The total spin of the ground state of a Heisenberg magnet on a square with a triangular roof

Site i has spin sᵢ and spin vector Sᵢ (ħ = 1). How large can the total spin of a ground state be, and how much does a larger spin cost?
  (a) H = S₁·S₂ + S₁·S₄ + S₁·S₅ + S₂·S₃ + S₂·S₅ + S₃·S₄, with spin 1/2 on sites 1, 2 and 5; 1 on sites 3 and 4
  (b) H = 3S₁·S₂ + S₁·S₄ + 2S₁·S₅ + S₂·S₃ + 2S₂·S₅ + S₃·S₄, with all spins 3/2
  (c) H = S₁·S₂ + S₁·S₄ + S₁·S₅ + S₂·S₃ + S₂·S₅ + S₃·S₄, with spin 1/2 on sites 1 and 2; 1 on sites 3, 4 and 5

Bounds are rounded outwards (lower ones down, upper ones up). Percentages come from the rounded numbers as printed.

(a) First take the state with
  S₂ + S₄ (spin 3/2) and S₁ + S₃ (spin 3/2) coupled to spin 0, with scalar product −15/4
  S₅ᶻ = 1/2
In a group of sites at its largest spin p, Sᵢ acts as sᵢ/p times the group's spin, and an inner bond gives sᵢsⱼ. A bond between separate factors of the state gives ⟨Sᵢᶻ⟩⟨Sⱼᶻ⟩. This gives ⟨H⟩ = −5/12 − 5/6 − 5/6 − 5/3 = −15/4 = −3.75.

If the spins of two groups of sites add up to p ≥ q, the scalar product of their spin vectors is at least −q(p + 1). Over all pairs of a group with total spin S, Σ Sᵢ·Sⱼ = [S(S+1) − Σ sᵢ(sᵢ+1)]/2. Two groups of sites whose spins add up to p and q have, at total spin S, a scalar product of at least [S(S+1) − p(p+1) − q(q+1)]/2. When a block's field μ equals one of its allowed values of S, S(S+1)/2 − μS is least there. A multiplet of spin 3/2 or more has a member with Σᵢ Sᵢᶻ ≥ 3/2. On it, write H as the sum of the left sides in
  (5/9)(−S₅ᶻ) ≥ −5/18
  (1/3)[S₁·S₅ − (S₁ + S₅)ᶻ] ≥ (1/3)[(2 − 2·(3/4))/2 − 1] = −1/4
  (1/3)[S₂·S₅ − (S₂ + S₅)ᶻ] ≥ −1/4
  (2/9)S₁·(S₄ + S₅) ≥ −(2/9)·(1/2)·(5/2) = −5/18
  (2/9)S₂·(S₃ + S₅) ≥ −5/18
  (2/9)[S₃·(S₂ + S₄) − (3/2)(S₂ + S₃ + S₄)ᶻ] ≥ (2/9)[(15/4 − 2 − 15/4)/2 − 9/4] = −13/18
  (2/9)[S₄·(S₁ + S₃) − (3/2)(S₁ + S₃ + S₄)ᶻ] ≥ −13/18
  (5/9)[(S₁ + S₃)·(S₂ + S₄) − (S₁ + S₂ + S₃ + S₄)ᶻ] ≥ (5/9)[(2 − 2·(15/4))/2 − 1] = −25/12
  (4/9)[S₁·S₂ + S₁·S₅ + S₂·S₅] ≥ (4/9)(3/4 − 3·(3/4))/2 = −1/3
  (11/9)Σᵢ Sᵢᶻ ≥ 11/6
The shared terms add up: −5/9 − 1/3 − 1/3 + 11/9 = 0 for S₅ᶻ; 1/3 + 2/9 + 4/9 = 1 for S₁·S₅, S₂·S₅; −1/3 − (2/9)·(3/2) − 5/9 + 11/9 = 0 for S₁ᶻ, S₂ᶻ; 2/9 + 2/9 + 5/9 = 1 for S₁·S₄, S₂·S₃, S₃·S₄; −(2/9)·(3/2) − (2/9)·(3/2) − 5/9 + 11/9 = 0 for S₃ᶻ, S₄ᶻ; 5/9 + 4/9 = 1 for S₁·S₂. So its energy is at least −121/36 ≥ −3.3612.

Every ground state therefore has spin 1/2, and reaching spin 3/2 costs at least −121/36 + 15/4 = 7/18 ≥ 0.3888. Numerically (uncertified) the two energies are −3.834 and −2.649, so that is 33% of the true cost.

(b) First take the state with
  S₁ + S₃ (spin 3) and S₂ + S₄ (spin 3) coupled to spin 0, with scalar product −12
  S₅ᶻ = 3/2
This gives ⟨H⟩ = 3·(−3) − 3 − 3 − 3 = −18.

A multiplet of spin 7/2 or more has a member with Σᵢ Sᵢᶻ ≥ 7/2. On it, write H as the sum of the left sides in
  (1/2)(−S₅ᶻ) ≥ −3/4
  (1/2)[S₁·S₄ − (S₁ + S₄)ᶻ] ≥ (1/2)[(2 − 2·(15/4))/2 − 1] = −15/8
  (1/2)[S₂·S₃ − (S₂ + S₃)ᶻ] ≥ −15/8
  S₃·S₄ − 3(S₃ + S₄)ᶻ ≥ (12 − 2·(15/4))/2 − 9 = −27/4
  (1/2)S₁·(S₂ + S₄) ≥ −(1/2)·(3/2)·4 = −3
  (1/2)S₂·(S₁ + S₃) ≥ −3
  2[S₁·S₂ + S₁·S₅ + S₂·S₅ − (3/2)(S₁ + S₂ + S₅)ᶻ] ≥ 2[(15/4 − 3·(15/4))/2 − 9/4] = −12
  (7/2)Σᵢ Sᵢᶻ ≥ 49/4
Here −1/2 − 2·(3/2) + 7/2 = 0 for S₅ᶻ, S₁ᶻ, S₂ᶻ; 1/2 + 1/2 = 1 for S₁·S₄, S₂·S₃; −1/2 − 1·3 + 7/2 = 0 for S₄ᶻ, S₃ᶻ; 1/2 + 1/2 + 2 = 3 for S₁·S₂. So its energy is at least −17.

Every ground state therefore has spin at most 5/2, and reaching spin 7/2 costs at least −17 + 18 = 1. Numerically the two energies are −20.134 and −14.581, so that is 18% of the true cost.

(c) First take the state with
  S₅ and S₁ + S₂ (spin 1) coupled to spin 0, with scalar product −2
  the singlet S₃·S₄ = −2
This gives ⟨H⟩ = 1/4 − 1 − 1 − 2 = −15/4 = −3.75.

A multiplet of spin 2 or more has a member with Σᵢ Sᵢᶻ ≥ 2. On it, write H as the sum of the left sides in
  (3/5)S₁·S₄ ≥ −(3/5)·(1/2)·2 = −3/5
  (3/10)[S₁·S₅ − (3/2)(S₁ + S₅)ᶻ] ≥ (3/10)[(15/4 − 3/4 − 2)/2 − 9/4] = −21/40
  (3/5)S₂·S₃ ≥ −3/5
  (3/10)[S₂·S₅ − (3/2)(S₂ + S₅)ᶻ] ≥ −21/40
  (1/2)[S₃·S₄ − 2(S₃ + S₄)ᶻ] ≥ (1/2)[(6 − 2·2)/2 − 4] = −3/2
  (1/10)[S₃·(S₂ + S₄) − (3/2)(S₂ + S₃ + S₄)ᶻ] ≥ (1/10)[(15/4 − 2 − 15/4)/2 − 9/4] = −13/40
  (1/10)[S₄·(S₁ + S₃) − (3/2)(S₁ + S₃ + S₄)ᶻ] ≥ −13/40
  (3/10)[(S₁ + S₃)·(S₂ + S₄) − (S₁ + S₂ + S₃ + S₄)ᶻ] ≥ (3/10)[(2 − 2·(15/4))/2 − 1] = −9/8
  (7/10)[S₁·S₂ + S₁·S₅ + S₂·S₅ − (S₁ + S₂ + S₅)ᶻ] ≥ (7/10)[(2 − 2·(3/4) − 2)/2 − 1] = −49/40
  (8/5)Σᵢ Sᵢᶻ ≥ 16/5
Here 3/5 + 1/10 + 3/10 = 1 for S₁·S₄, S₂·S₃; 3/10 + 7/10 = 1 for S₁·S₅, S₂·S₅, S₁·S₂; −(3/10)·(3/2) − (1/10)·(3/2) − 3/10 − 7/10 + 8/5 = 0 for S₁ᶻ, S₂ᶻ; −(3/10)·(3/2) − (3/10)·(3/2) − 7/10 + 8/5 = 0 for S₅ᶻ; 1/2 + 1/10 + 1/10 + 3/10 = 1 for S₃·S₄; −(1/2)·2 − (1/10)·(3/2) − (1/10)·(3/2) − 3/10 + 8/5 = 0 for S₃ᶻ, S₄ᶻ. So its energy is at least −3.55.

Every ground state therefore has spin at most 1, and reaching spin 2 costs at least −71/20 + 15/4 = 1/5 = 0.2. Numerically the two energies are −4.062 and −2.664, so that is 14% of the true cost.